Be³⁺ in a spherical cavity with a Robin wall: Temple and Lehmann bounds

In atomic units, H = −½∇² − 4/r acts in the 3D continuum region r < 1.5, with ∂ψ/∂r = 0.25ψ at r = 1.5. Enclose E, the second level with ℓ = 0. Levels are counted within that sector.

Bounds, including intermediate ones, are rounded outwards (lower ones down, upper ones up). Gaps and percentages come from the printed numbers.

If E < ρ ≤ E₃, the third level, then (H − E)(H − ρ) ≥ 0. That gives Temple's E ≥ ⟨H⟩ − variance/(ρ − ⟨H⟩) whenever ⟨H⟩ < ρ. A polynomial with two nodes whose local energy Hψ/ψ is proved to exceed 3.82 shows that E₃ does too. Rounding down, take ρ = 3.8.

Put r = 1.5x and write the radial function as f(x). On 0 < x < 1,
  Hf = [−2x f″ − 4f′ − 24f]/(9x).
The measure is x² dx, and f needs f′(1) = (3/8)f(1). The first three basis functions are
  f₁ = 5 + 3x,  Hf₁ = −(44/3)/x − 8
  f₂ = 13x − 5x²,  Hf₂ = −(52/9)/x − 28 + (40/3)x
  f₃ = 21x² − 13x³,  Hf₃ = −28 − (64/3)x + (104/3)x²
i, j | ⟨fᵢ, fⱼ⟩ | ⟨fᵢ, Hfⱼ⟩ | ⟨Hfᵢ, Hfⱼ⟩
1, 1 | 529/30 | −212/3 | 3184/9
1, 2 | 331/20 | −569/9 | 296
2, 2 | 1649/105 | −1546/27 | 20576/81
1, 3 | 317/21 | −827/15 | 32992/135
2, 3 | 811/56 | −15857/315 | 87176/405
3, 3 | 487/36 | −1551/35 | 177584/945

The 2×2 secular equation 27441ε² + 243304ε + 446992 = 0 has roots −6.2674 and −2.5990 (rounded up), so E ≤ −2.5990. Lehmann's vector, which maximizes the Temple bound, is near
  f = 2f₁ − 3f₂ = 10 − 33x + 15x²,
  Hf = −12/x + 68 − 40x,
with ⟨H⟩ = −2065/697 ≈ −2.9627 and variance 2.471. Subtracting 2.471/6.763 ≈ 0.3654 gives E ≥ −3.329.
The 3×3 secular equation 84249ε³ + 531496ε² − 1839488ε − 8211840 = 0 has roots −7.4859, −3.0674 and 4.2448 (rounded up), so E ≤ −3.0674. Lehmann's vector is near
  f = 2f₁ − 2f₂ − f₃ = 10 − 20x − 11x² + 13x³,
  Hf = −(160/9)/x + 68 − (16/3)x − (104/3)x²,
with ⟨H⟩ = −117428/45465 ≈ −2.583 and variance 4.519. Subtracting 4.519/6.383 ≈ 0.708 gives E ≥ −3.291.

More polynomials close the gap, which is given relative to Δ = E₃ − E ≈ 6.97:
functions | Ritz upper | Temple with Ritz's vector | Lehmann lower | gap/Δ | seconds
2 | −2.59 | −3.84 | −3.29 | 0.10 | 0.002
3 | −3.06 | −3.52 | −3.29 | 0.033 | 0.003
4 | −3.138 | −3.226 | −3.159 | 0.0030 | 0.004
5 | −3.1451 | −3.1526 | −3.1479 | 4.0e-4 | 0.005
7 | −3.1454951 | −3.1455071 | −3.1455010 | 8.5e-7 | 0.008
9 | −3.1454954025 | −3.1454954072 | −3.1454954045 | 2.9e-10 | 0.01

At ρ = 3.8, raising the lower bound from −3.29 to −3.1454954045 closes 63% of the 3-function gap.

Local-energy bounds on the same level as the outer wall moves:
outer wall's r | lower | upper
1.05 | −2.7036 | −2.7035
1.35 | −3.2109 | −3.2108
1.5 | −3.1455 | −3.1454
1.95 | −2.7505 | −2.7504
Enlarging the cavity from 1.35 to 1.5 raises the level, which couldn't happen with ψ = 0 on that wall.